Two protons and two neutrons in the 0g9/2 shell with a delta force: bounds on the lowest I = 12, T = 0 level

Two protons and two neutrons occupy one j = 9/2 orbit, a finite basis of 20 states, as in the simplest model of ⁸⁴Mo on a ⁸⁰Zr core. In MeV,
H = −2 n₀ − 1.55 n₁ − 0.48 n₂ − 0.67 n₃ − 0.25 n₄ − 0.55 n₅ − 0.15 n₆ − 0.6 n₇ − 0.08 n₈ − 1.09 n₉,
where n_J counts the pairs of angular momentum J = 0, …, 9 (isospin 1 for even J, 0 for odd). The pair energies are those of an attractive contact force whose spin-triplet strength is 1.5 times its singlet strength, scaled and rounded. Bound E, the lowest of the three levels with total spin I = 12 and isospin T = 0.

Bounds are rounded outwards (lower ones down, upper ones up), and the certificate's collected terms down. Gaps and percentages come from the printed numbers.

⟨H⟩ depends only on the mean n_J ≥ 0, so minimizing it under any conditions that every state obeys bounds E from below. There are 4·3/2 = 6 pairs, so E ≥ 6·(−2) = −12. Written as a sum over pairs, T² fixes Y = n₀ + n₂ + n₄ + n₆ + n₈ at T(T + 1)/2 + 3·4·2/8 = 3. Likewise I² fixes X = 2 n₁ + 6 n₂ + 12 n₃ + 20 n₄ + 30 n₅ + 42 n₆ + 56 n₇ + 72 n₈ + 90 n₉ at I(I + 1) + 4·2·j(j + 1) = 156 + 198 = 354. These sum rules give −7.03, at n₀ = 11/6, n₈ = 7/6 and n₉ = 3.

The square of the rank-k multipole operator (k = 2, …, 9) can't be negative. Recoupled into pairs, it is G_k = 4 + 2 Σ R_k(J) n_J ≥ 0, with R_k(J) = −10(−1)^J{9/2 9/2 J; 9/2 9/2 k} (a 6j symbol). The isovector one (k ≥ 1) is G′_k = 12 + 2 (Σ_(J even) − 3 Σ_(J odd)) R_k(J) n_J ≥ 0. The SO(5) quasi-spin Casimir gives n₀ = [(4 − v)(22 − v)/4 + t(t + 1)]/10 at seniority v and reduced isospin t. State counting allows (v, t) = (4, 0), so n₀ = 0.

Of these 18 inequalities the minimum violates two. Each step imposes the violated one that raises the bound most.
1. Imposing n₀ ≤ 0 gives E ≥ −4.31, at n₂ = 2, n₈ = 1 and n₉ = 3. In its place, G′₁ (which was −5.3) would give −6.33.
2. G′₁ = 12 − (198 n₀ − 570 n₁ + 174 n₂ − 450 n₃ + 118 n₄ − 234 n₅ + 30 n₆ + 78 n₇ − 90 n₈ + 486 n₉)/99 is −16/3 there. Imposing G′₁ ≥ 0 gives E ≥ −4.29, at n₁ = 3/8, n₂ = 3/2, n₈ = 3/2 and n₉ = 21/8.
Now all 18 hold. For a certificate, subtract the conditions with rounded multipliers, collect terms, and give all 6 pairs the lowest coefficient:
H ≥ H − 1.484 (−n₀) − 0.005156 G′₁ − 1.085 (Y − 3) − 0.005852 (X − 354)
≥ 5.264 − 1.591 n₀ − 1.592 n₁ − 1.592 n₂ − 0.764 n₃ − 1.446 n₄ − 0.738 n₅ − 1.480 n₆ − 0.924 n₇ − 1.592 n₈ − 1.592 n₉
≥ 5.264 − 6·1.592 ≥ −4.29.
Leaving out one group at a time, the linear program falls to −6.33 without seniority and to −4.31 without the G′_k, and can spare the even-rank G_k or the odd-rank G_k.

Trial states in this sector bound E from above. One of greatest G₂, with n_J ≈ 0, 0, 0, 0.52, 0.71, 0.13, 0.93, 0.55, 1.36, 1.80, gives E ≤ −3.14. The best I = 12, T = 0 vector in 14 determinants (8 ms), with n_J ≈ 0, 0, 0, 0.13, 0.60, 0.39, 1.75, 0.44, 0.65, 2.04, gives E ≤ −3.25. The best vector's excess of 1.04 MeV over −4.29 comes from the certificate's terms (multiplier times value in the unrounded state), led by 0.854·0.390 for n₅ (32%), 0.668·0.443 for n₇ (28%), 0.112·1.75 for n₆ (19%), 0.828·0.126 for n₃ (10%) and 0.146·0.601 for n₄ (8%). The other 3% is rounding and smaller terms.

For O of the form a†a†a† (T1) or a†a†a (T2), the three-body terms of O†O + OO† ≥ 0 cancel, which leaves 49 matrix conditions on the n_J, of size ≤ 10. Step 2 violates five, above all T2 at rank 7/2 and isospin 3/2. That one implies 25 n₀ + 63 n₁ + 23 n₂ + 72 n₃ + 22 n₄ + 65 n₅ + 27 n₆ + 46 n₇ + 49 n₈ − 66 n₉ ≥ 0, where step 2 has −42, and this cut alone gives −4.27. With all 49, a minimum (uncertified) has n_J ≈ 0, 0.64, 1.07, 0.00, 0.00, 0.00, 0.00, 0.15, 1.93, 2.21.
conditions | E ≥ | gap | time
sum rules | −7.03 | 197% | <1 ms
linear program | −4.29 | 54% | 1 ms
+ T1 | −4.29 | 54% | 20 ms
+ T2 | −4.16 | 47% | 50 ms
Gaps to the upper bound are shares of the 1.92 MeV spread of the pair energies. So −4.16 ≤ E ≤ −3.25 MeV, with the lower bound from the T2 row, whose own certificate isn't printed.

For 4 nucleons and I = 12, each isospin has its own value of Y, and so its own two lower bounds and upper bound:
T | levels | linear program | + T1, T2 | E ≤
0 | 3 | −4.29 | −4.16 | −3.25
1 | 2 | −3.20 | −3.19 | −2.46
2 | 1 | −0.82 | −0.74 | −0.68
This proves that T = 0 lies lowest, by at least 0.06 MeV.